Free energy of the hard-core lattice gas on a two-dimensional net with coordination 5, 6 and 7

The infinite net has sites A, B and C in each cell (x,y). The bonds are A–B, A–B(0,−1), A–B(0,1), A–C, A–C(0,−1), B–B(0,1), B–C(−1,−1), B–C(−1,1), C–C(0,1) and their translates, where a bare letter means cell 0. Each site holds n = 0 or 1 particles. The Boltzmann weight has a factor (1 − nᵢnⱼ) for each bond and (2/3)^nᵢ for each site. Z sums these weights on a box of N sites with free boundaries. Bound p = lim (ln Z)/N, which is −βf per site.

Bounds are rounded outwards (lower ones down, upper ones up). Gaps and percentages come from the printed numbers.

Give the states 0, 1 independent probabilities (3/5, 2/5) on A; (1, 0) on B and C, which breaks no exclusion. By Gibbs–Bogoliubov, p is at least any state's entropy plus its mean log weight, here 0.2243 + (2/15) ln(2/3), so p ≥ 0.1702.

Order the sites by y, then x, then letter, and write the weight as a product of one factor W per site, which depends on that site and on a few earlier ones, its shield. Summing over the last site turns its W into a number R(shield), and so on backwards, so each site multiplies Z by between min R and max R. Moving a positive factor from some sites in one W to their translates in another leaves p unchanged, and can make R more even. Each site is numbered 0, and its shield 1, 2, … is the first k of its list, but always includes those before the semicolon, with which it interacts.
A: C(0,−1), B(0,−1); C(−1,0), A(0,−1), C(−1,−1), B(1,−1), A(1,−1), B(−1,0), C(1,−1), C(−2,0), A(−1,0), B(2,−1)
B: A, B(0,−1), A(0,−1), C(−1,−1); C(−1,0), B(1,−1), C(0,−1), B(−1,0), C(−2,0), A(−1,0), A(1,−1), C(1,−1)
C: A, B(1,−1), C(0,−1); B, A(1,−1), C(1,−1), C(−1,0), B(2,−1), A(2,−1), B(−1,0), C(2,−1), C(−2,0)
States that break an exclusion within the shield cannot occur, and are left out.

With nothing moved, only the sites that interact with site 0 matter.
A: W = (1 − n₀n₁)(1 − n₀n₂) · (2/3)^n₀, so R(00) = 1 + 2/3 = 5/3, R(01) = R(10) = R(11) = 1.
B: With the exclusion already obeyed on 1–2 and 2–3, W = (1 − n₀n₁)(1 − n₀n₂)(1 − n₀n₃)(1 − n₀n₄) · (2/3)^n₀, so R(0000) = 1 + 2/3 = 5/3, and otherwise R = 1.
C: With the exclusion already obeyed on 1–3, W = (1 − n₀n₁)(1 − n₀n₂)(1 − n₀n₃) · (2/3)^n₀, so R(000) = 1 + 2/3 = 5/3, and otherwise R = 1.
Hence 1 × 1 × 1 ≤ e^(3p) ≤ 5/3 × 5/3 × 5/3, and 0.000 ≤ p ≤ 0.511.

At k = 2, move factors from 2 of A to 0 of B; 1 of A to 0 of C; 2 of B to 0 of B; 1 of C to 0 of A; 2 of C to 0 of B and 3 of C to 0 of C.
A: W = (1 − n₀n₁)(1 − n₀n₂) · (2/3)^n₀ · (5/4)^(−n₀ + n₁ + n₂), so R(00) = 1 + 8/15 = 23/15, R(01) = R(10) = 5/4, R(11) = 25/16.
B: With the exclusion already obeyed on 1–2 and 2–3, W = (1 − n₀n₁)(1 − n₀n₂)(1 − n₀n₃)(1 − n₀n₄) · (2/3)^n₀ · (4/5)^(2n₀) · (3/4)^(n₀ − n₂), so R(0000) = 1 + 8/25 = 33/25, R(0100) = R(0101) = 4/3, and otherwise R = 1.
C: With the exclusion already obeyed on 1–3, W = (1 − n₀n₁)(1 − n₀n₂)(1 − n₀n₃) · (2/3)^n₀ · (4/5)^(2n₀ − n₁ − n₂ − n₃), so R(000) = 1 + 32/75 = 107/75, R(001) = R(010) = R(100) = 5/4, R(011) = R(110) = 25/16.
Hence 5/4 × 1 × 5/4 ≤ e^(3p) ≤ 25/16 × 4/3 × 25/16, and 0.148 ≤ p ≤ 0.394.

At k = 4, move factors from 2 of A to 0 of B; 1 of A to 0 of C; 2 of B to 0 of B; 1 of C to 0 of A; 2 of C to 0 of B; 3 of C to 0 of C and 1,2 of A to 0,4 of C.
A: With the exclusion already obeyed on 2–3, 1–4 and 2–4, W = (1 − n₀n₁)(1 − n₀n₂) · (2/3)^n₀ · (14/9)^(n₁ − n₁n₂ + n₂) · (4/5)^n₀, so R(0100) = R(1000) = R(1010) = R(1100) = 14/9, and otherwise R = 23/15.
B: With the exclusion already obeyed on 1–2 and 2–3, W = (1 − n₀n₁)(1 − n₀n₂)(1 − n₀n₃)(1 − n₀n₄) · (2/3)^n₀ · (9/14)^n₀ · (7/9)^(n₀ − n₂) · (4/5)^n₀, so R(0000) = 1 + 4/15 = 19/15, R(0100) = R(0101) = 9/7, and otherwise R = 1.
C: With the exclusion already obeyed on 1–3 and 1–4, W = (1 − n₀n₁)(1 − n₀n₂)(1 − n₀n₃) · (2/3)^n₀ · (9/14)^(n₀ − n₀n₄) · (5/4)^(−n₀ + n₁ + n₂ + n₃), so R(0000) = 1 + 12/35 = 47/35, R(0001) = 1 + 8/15 = 23/15, R(0110) = R(0111) = R(1100) = 25/16, and otherwise R = 5/4.
Hence 23/15 × 1 × 5/4 ≤ e^(3p) ≤ 14/9 × 9/7 × 25/16, and 0.216 ≤ p ≤ 0.380.

Next, arbitrary moved factors are optimized for each side separately, the lower one by a local search. The upper bound is then the Markov entropy decomposition, which replaces the entropy per site by that of a site given its shield. Gaps are relative to Δ ≈ 0.282, the midpoint of the best bounds.
k | shield states | p ≥ | p ≤ | gap/Δ | time
2 | 20 | 0.263 | 0.326 | 22% | 0.1 s
3 | 22 | 0.263 | 0.326 | 22% | 0.1 s
4 | 28 | 0.268 | 0.300 | 11% | 0.1 s
5 | 42 | 0.274 | 0.291 | 6.0% | 0.1 s
6 | 79 | 0.2751 | 0.2842 | 3.2% | 0.2 s
8 | 254 | 0.2809 | 0.2826 | 0.60% | 0.3 s
10 | 740 | 0.28122 | 0.28172 | 0.18% | 1 s
12 | 2,070 | 0.28146 | 0.28158 | 0.043% | 9 s

Adding A(0,−1) for A and B for C at k = 4 divides the gap by 2.0, while adding C(−1,0) for A at k = 3 doesn't change it to the digits shown. The Bethe approximation, 0.2854, lies 1.4% of Δ above the best upper bound. At k = 8, the upper bound is 0.511 with nothing moved, 0.3253 with one-site factors, 0.2857 with pairs and 0.2826 with triples, as with all factors.

The local distribution that attains the k = 12 upper bound has, uncertified, ⟨nᵢ⟩ = 0.158, against 0.133 in the product state. With the weight (2/3)^(nᵢ) changed to w^(nᵢ), w = 100/153 gives p ≤ 0.27846 and w = 17/25 gives p ≤ 0.28473. As p is convex in ln w, with slope ⟨nᵢ⟩, chords to p ≥ 0.28146 prove 0.151 ≤ ⟨nᵢ⟩ ≤ 0.166, averaged over sites. For the entropy s = p − ⟨nᵢ⟩ ln(2/3) that means 0.3426 ≤ s ≤ 0.3489, out of ln 2 = 0.693.